A trapped electron with 20 nuclei, in a field

An electron spin 1/2 has H = 200 Sᶻ + Σ A S·I (model values, MHz) with 6 × ²³Na (I = 3/2, A = 12), 6 × ²³Na (I = 3/2, A = 8) and 8 × ¹⁹F (I = 1/2, A = 3). Bound the lowest energy E at M = Sᶻ + Σ Iᶻ = −17/2, −1/2 and 31/2.

Bounds are rounded outwards (lower ones down, upper ones up), and the pieces' minima and the coefficients in Hψ/ψ are rounded down. Gains and percentages come from the printed bounds.

A star of bonds has no sign problem, so by Perron–Frobenius each group's total spin K is maximal in the lowest state, K = (9, 9, 4). Give each a piece A S·K + βSᶻ − μm, with m = Sᶻ + Kᶻ. These sum to H − μM if Σβ = 200 + 2μ, and then E ≥ μM + the sum of their minima. Their lower Breit–Rabi levels are −A/4 − μm − ½√(A²(K+½)² + 2Aβm + β²), or AK/2 ± β/2 − μm in the stretched states m = ±(K+½). With μ = 0, β = (106, 71, 23) gives E ≥ −110.071 − 73.542 − 18.029 = −201.642 at every M.

Barta's bound is E ≥ min Hψ/ψ for any ψ > 0, with the off-diagonal elements made negative. View a group as 2K qubits with n up, and take ψ = Π zⁿ. To the diagonal energy, flip-flops add −Σ|A|z(2K − n)/2 with the electron up, and −Σ|A|n/(2z) with it down.

M = −17/2. The basis state Sᶻ = −1/2, Kᶻ = (5, −9, −4) gives E ≤ −(200 + 12×5 − 8×9 − 3×4)/2 = −88. With μ = −4 the minima are:
  A = 12, β = 93, at m = −1/2: −3 − 2 − ½√(114² − 1116 + 93²) ≥ −76.640
  A = 8, β = 84, at m = −9/2: −2 − 18 − ½√(76² − 6048 + 84²) ≥ −61.183
  A = 3, β = 15, at m = −7/2: −0.75 − 14 − ½√(13.5² − 315 + 15²) ≥ −19.553
So E ≥ −76.640 − 61.183 − 19.553 + 34 = −123.376. With z = (1.4, 0.64, 1), Hψ/ψ is at least:
  electron up, Σn = 13: −205.28 + 14.4n₁ + 6.56n₂ + 3n₃, least at (0, 5, 8): −148.48
  electron down, Σn = 14: −4 − 10.286n₁ − 10.25n₂ − 3n₃, least at (14, 0, 0): −148.004
So E ≥ −148.48 by Barta. Diagonalizing 189 states certifies [−119.761, −119.760], with ⟨Kᶻ⟩ ≈ (−0.31, −4.10, −3.77).

M = −1/2. The basis state Sᶻ = −1/2, Kᶻ = (9, −5, −4) gives E ≤ −(200 + 12×9 − 8×5 − 3×4)/2 = −128. With μ = −3.2 the minima are:
  A = 12, β = 86.6, at m = 5/2: −3 + 8 − ½√(114² + 5196 + 86.6²) ≥ −75.143
  A = 8, β = 88, at m = −3/2: −2 − 4.8 − ½√(76² − 2112 + 88²) ≥ −60.205
  A = 3, β = 19, at m = −7/2: −0.75 − 11.2 − ½√(13.5² − 399 + 19²) ≥ −17.956
So E ≥ −75.143 − 60.205 − 17.956 + 1.6 = −151.704. With z = (2, 1.8, 1), Hψ/ψ is at least:
  electron up, Σn = 21: −353.6 + 18n₁ + 11.2n₂ + 3n₃, least at (0, 13, 8): −184
  electron down, Σn = 22: −4 − 9n₁ − 6.223n₂ − 3n₃, least at (18, 4, 0): −190.892
So E ≥ −190.892 by Barta. Diagonalizing 301 states certifies [−148.4906, −148.4905], with ⟨Kᶻ⟩ ≈ (3.68, −0.13, −3.65).

M = 31/2. The basis state Sᶻ = −1/2, Kᶻ = (9, 9, −2) gives E ≤ −(200 + 12×9 + 8×9 − 3×2)/2 = −187. With μ = −1.65 the minima are:
  A = 12, β = 89, at m = 17/2: −3 + 14.025 − ½√(114² + 18156 + 89²) ≥ −87.810
  A = 8, β = 59, at m = 17/2: −2 + 14.025 − ½√(76² + 8024 + 59²) ≥ −53.704
  A = 3, β = 48.7, at m = −5/2: −0.75 − 4.125 − ½√(13.5² − 730.5 + 48.7²) ≥ −26.226
So E ≥ −87.810 − 53.704 − 26.226 − 25.575 = −193.315. With z = (8.55, 13.3, 37.2), Hψ/ψ is at least:
  electron up, Σn = 37: −2323.4 + 57.3n₁ + 57.2n₂ + 57.3n₃, least at (18, 18, 1): −205.1
  electron down, Σn = 38: −4 − 6.702n₁ − 4.301n₂ − 1.541n₃, least at (18, 18, 2): −205.136
So E ≥ −205.136 by Barta. Diagonalizing 64 states certifies [−189.843, −189.842], with ⟨Kᶻ⟩ ≈ (8.90, 8.86, −1.77).

Each bound's distance from the upper end of E's enclosure, relative to that end's gain below the basis state. The last two bounds optimize a log ψ that is quadratic in the n's:
M | gain | pieces | Barta | quadratic, lower | quadratic, upper
−17/2 | 31.76 | 11% | 90% | −119.89 (0.41%) | −119.760 (<0.01%)
−1/2 | 20.4905 | 16% | 207% | −148.94 (2.2%) | −148.4891 (<0.01%)
31/2 | 2.842 | 122% | 538% | −191.94 (74%) | −189.811 (1.1%)